Stark shift of mercaptoacetonitrile at 10 kV/cm

Treat mercaptoacetonitrile (SMILES N#CCS), with the dihedral C–C–S–H near 65°, as a rigid rotor with principal axes a, b and c, ignoring nuclear spin and any torsion or inversion (whose tunnelling can average away a component of a real dipole). Its calculated dipole (B3LYP/def2-SVPD) is 2.41 D along the a axis, 2.06 D along the b axis and 0.76 D along the c axis. With no angular momentum about the field, a state is a function of the field's direction n = (x, y, z) in the frame (a, b, c). In GHz, with its rounded rotational constants, a coupling of 0.5034 per D·kV/cm and L = −i n×∇ on the unit sphere,

H = 23.1 L_x² + 3.04 L_y² + 2.77 L_z² − 12.1x − 10.4y − 3.8z.

Bound its lowest eigenvalue E, and how well 10 kV/cm orients the dipole. All claims are about this model, not about experiment.

Bounds, including derived ones and any figure marked "at least", are rounded outwards (lower ones down, upper ones up), and the field term's minimum is rounded down. Gaps and percentages come from the printed bounds.

The field term alone gives E ≥ −16.4016. To use the kinetic energy, take Barta's bound E ≥ min Hψ/ψ with ψ = exp(k·n). The linear part of this local energy is (5.81k_x − 12.1)x + (25.87k_y − 10.4)y + (26.14k_z − 3.8)z, and the rest is −23.1(n×k)_x² − 3.04(n×k)_y² − 2.77(n×k)_z². Cancelling the linear part, with k ≈ (2.08, 0.402, 0.145), proves E ≥ −17.4, worse than before. The better choice k = (1, 0.304, 0.111) has

Hψ/ψ ≈ −6.29x − 2.536y − 0.898z − 0.293x² + 1.684xy + 0.675xz − 3.055y² + 1.559yz − 5.175z².

Add 5.44(x² + y² + z² − 1), which is zero, and complete the squares:

5.147(x + 0.1636y + 0.06557z − 0.6111)² + 2.248(y + 0.3222z − 0.3351)² + 0.009673(z − 0.03299)² − 7.614.

Done in exact fractions, this gives E ≥ −7.62.

From above, k = (1.3, 0.35, 0.13) has |⟨n⟩| = coth 2|k| − 1/(2|k|) = 0.639310, with |k| = 1.35255, and energy (0.639310/1.35255)(2.905·1.3² + 12.935·0.35² + 13.07·0.13² − 12.1·1.3 − 10.4·0.35 − 3.8·0.13). Hence E ≤ −6.215.

For a convergent ladder, keep the spherical harmonics up to J, and within the rest replace the field term by its minimum, about −16.4016. That lowers H and leaves only shell J + 1 coupled; higher shells lie above 2.77(J + 2)(J + 3) − 16.4016. At J = 0 the coupled levels solve E = −12.1²/[3(−10.59 − E)] − 10.4²/[3(9.47 − E)] − 3.8²/[3(9.74 − E)], and the bound is the least of all these.

J | lower | Ritz (upper) | gap/|E| | time
0 | −15 | 0 | 239% | 5 ms
1 | −7.4 | −5.5 | 30% | 7 ms
2 | −6.283 | −6.241 | 0.67% | 5 ms
3 | −6.26969 | −6.26921 | 0.0077% | 5 ms
4 | −6.2695974 | −6.2695947 | 4.3×10⁻⁵% | 6 ms
5 | −6.2695970 | −6.2695969 | 1.6×10⁻⁶% | 9 ms

So the exponentials miss E by 22% from below and 0.87% from above, and the ladder passes them at J = 1 and J = 2. Second-order perturbation theory, −(12.1²/5.81 + 10.4²/25.87 + 3.8²/26.14)/3 = −9.98, is too low by at least 3.7. Harmonic libration about the field, with quanta 9.586 and 19.98, gives half their sum less 16.4016, or −1.619, too high by at least 4.6. Taken alone, the dipole along a gives [−5.2616, −5.2615], the dipole along b gives [−1.3550, −1.3549] and the dipole along c gives [−0.18344, −0.18343]; their sum is too low by at least 0.53.

E is concave in the field, and its slope against the relative field is −√(12.1² + 10.4² + 3.8²)⟨cos⟩, for the angle between dipole and field. At 9.9 and 10.1 kV/cm it is at least −6.17551 and −6.36399, against at most −6.26959 midway. So (−6.17551 + 6.26959)/0.01 ≤ √(12.1² + 10.4² + 3.8²)⟨cos⟩ ≤ (−6.26959 + 6.36399)/0.01, and for mercaptoacetonitrile ⟨cos⟩ lies in [0.5736, 0.5756]. The last Ritz state has ⟨n⟩ = (0.612, 0.171, 0.062), uncertified, for a dipole along (0.738, 0.634, 0.232). The next eigenvalue of this H, 5.81 above E without a field, lies in [6.092404, 6.092406] by the last row's matrices, which is 12.3620 to 12.3621 above it.

Gaps and ratios use the printed bounds unless stated. Intermediate decimals and uncertified values are each rounded from full precision, but the libration estimate uses the printed ones. The comparisons with E use the table's best bounds, which are tighter than the worked exponentials'.